Certifying the spin gap of a C₉H₉ radical with one pentagon in the Pariser–Parr–Pople model

The molecule is C₉H₉, with the SMILES [CH2]C1=CC(=C)C(=C)C1=C. Its nine carbons, numbered in that order, have one π orbital each, and the nine bonds are 1–2–3–4–5, 6–7, 8–9, 2–8, 4–6 and 6–8. The Hamiltonian is H = −t Σ hᵢⱼ + U Σ nᵢ↑nᵢ↓ + Σ Vᵢⱼ(nᵢ − 1)(nⱼ − 1), where hᵢⱼ = Σσ (c†ᵢσ cⱼσ + h.c.) hops along a bond. Here t = 2.4 eV and U = 11.26 eV. The geometry is idealized as flat, with bonds of 1.4 Å, regular rings and radial bonds from the rings. The last sum has each pair of atoms once. At r Å apart, Vᵢⱼ is Ohno's form U/√(1 + (Ur/14.4)²) rounded to 0.01 eV, which at the shortest distances gives 7.59 eV at 1.40 Å, 5.54 eV at 2.265 Å and 5.14 eV at 2.49 Å.

For nine π electrons in this finite lattice model, E(S) is the lowest energy with total spin S. Which spin lies lowest, and by how much?

Bounds are rounded outwards (lower ones down, upper ones up). Gaps and percentages come from the rounded numbers.

The Hückel levels are −5.647, −3.254, −2.785, −1.145, 0, 1.353, 1.770, 4.679 and 5.029 eV, so nine free electrons leave an open shell, with one in the orbital at 0 eV. That level is spanned by |1⟩ − |3⟩ + |5⟩. The odd ring on atoms 2, 3, 4, 6 and 8 puts the graph outside Lieb's theorem. The table has the first four of the five possible spins.

S | multiplets | free electrons | E(S) ≤ (numerical eigenvector)
1/2 | 8,820 | −25.66 | −18.185
3/2 | 5,760 | −23.16 | −16.310
5/2 | 1,215 | −18.61 | −13.236
7/2 | 80 | −10.68 | −7.340

The trial states suggest Δ = E(3/2) − E(1/2) ≈ 1.875 eV, but a positive lower bound on Δ needs a lower bound on E(3/2) above −18.185 eV. We minimize ⟨H⟩ over moments for which ⟨A†B⟩ is a positive semidefinite matrix, and verify the dual solution in interval arithmetic. The sector enters as ⟨A†Z⟩ = 0 for Z = Σnᵢ − 9 and the total Sᶻ − S and S⁺, which annihilate a multiplet's top state. Moments are averaged over the symmetry (1↔5, 2↔4, 6↔8, 7↔9). Rung 0 draws A and B from 1, cᵢσ, nᵢ, nᵢ↑nᵢ↓, cᵢ↑cᵢ↓ and the spins Sᵢ, and each later rung adds a family, all together with adjoints, spin-rotated images and i ↔ j.

rung | added | moments | seconds | E(1/2) ≥ | E(3/2) ≥ | Δ ≥ | Δ ≤
0 | – | 263 and 263 | 0.4 | −25.657 | −23.061 | −4.876 | 9.347
1 | nᵢ↓cᵢ↑ on the 9 atoms | 375 and 375 | 0.5 | −21.338 | −19.567 | −1.382 | 5.028
2 | c†c and cc on all 36 pairs (the D, Q and G conditions) | 2811 and 2811 | 118 | −18.431 | −16.548 | 1.637 | 2.121
3 | Sᶻᵢcⱼ↑ + S⁻ᵢcⱼ↓ on the 9 bonds | 3075 and 3075 | 123 | −18.425 | −16.546 | 1.639 | 2.115
4 | nᵢcⱼ↑ on the 9 bonds | 3562 and 3562 | 137 | −18.405 | −16.528 | 1.657 | 2.095
5 | c†ⱼ↓cᵢ↑cᵢ↓ on the 9 bonds | 4220 and 4220 | 173 | −18.397 | −16.522 | 1.663 | 2.087

Rung 2 is the first to prove Δ > 0, and the last bracket is 23% as wide as the expected gap. For the other spins, rung 1 without the condition on S⁺ gives E(S) ≥ −15.970 eV for all S ≥ 5/2. So the ground state is a doublet, and these bounds put every other spin at least 1.663 eV higher. The differences of each rung's two lower bounds, 1.771, 1.883, 1.879, 1.877 and 1.875 eV from rung 1 on, are only estimates. At rung 1, a rotation-invariant mixture with only ⟨S²⟩ ≥ 15/4 has 202 moments and gives E(3/2) ≥ −21.524 eV, a loss of 1.957 eV. Keeping Sᶻ = 3/2 but dropping the condition on S⁺ gives −19.567 eV, with no loss at these digits.

Some uncertified moments at rung 5, beside the symmetry-averaged trial states', are:

moment | S = 1/2, optimum | S = 1/2, trial | S = 3/2, optimum | S = 3/2, trial
⟨Sᶻ₁⟩ | 0.211 | 0.208 | 0.264 | 0.256
⟨Sᶻ₂⟩ | −0.058 | −0.060 | −0.051 | −0.066
⟨Sᶻ₃⟩ | 0.210 | 0.226 | 0.237 | 0.252
⟨Sᶻ₆⟩ | 0.013 | 0.012 | 0.074 | 0.076
⟨Sᶻ₇⟩ | −0.020 | −0.023 | 0.344 | 0.358
⟨h₁₂⟩ | 1.370 | 1.404 | 1.268 | 1.324
⟨h₂₃⟩ | 1.013 | 1.007 | 0.982 | 0.980
⟨h₂₈⟩ | 0.678 | 0.643 | 0.796 | 0.769
⟨h₆₇⟩ | 1.581 | 1.628 | 0.876 | 0.851
⟨h₆₈⟩ | 0.705 | 0.674 | 1.115 | 1.171
electrons per orbital at −2.785 | 1.919 | 1.928 | 1.838 | 1.855
electrons per orbital at −1.145 | 1.810 | 1.840 | 1.106 | 1.102
electrons per orbital at 0.000 | 1.004 | 1.000 | 0.997 | 0.997
electrons per orbital at 1.353 | 0.152 | 0.127 | 0.889 | 0.922
electrons per orbital at 1.770 | 0.142 | 0.133 | 0.225 | 0.186

For the plain Hubbard model on the same graph, in units of t, the first rungs give these lower bounds on Δ.

model | E(1/2) ≤ | E(3/2) ≤ | difference | rung 1 | rung 2
Hubbard, U = 1t | −8.720 | −7.901 | 0.819 | 0.661 | 0.798
Hubbard, U = 2t | −7.129 | −6.457 | 0.672 | 0.263 | 0.582
Hubbard, U = 4t | −4.919 | −4.439 | 0.480 | −0.243 | 0.214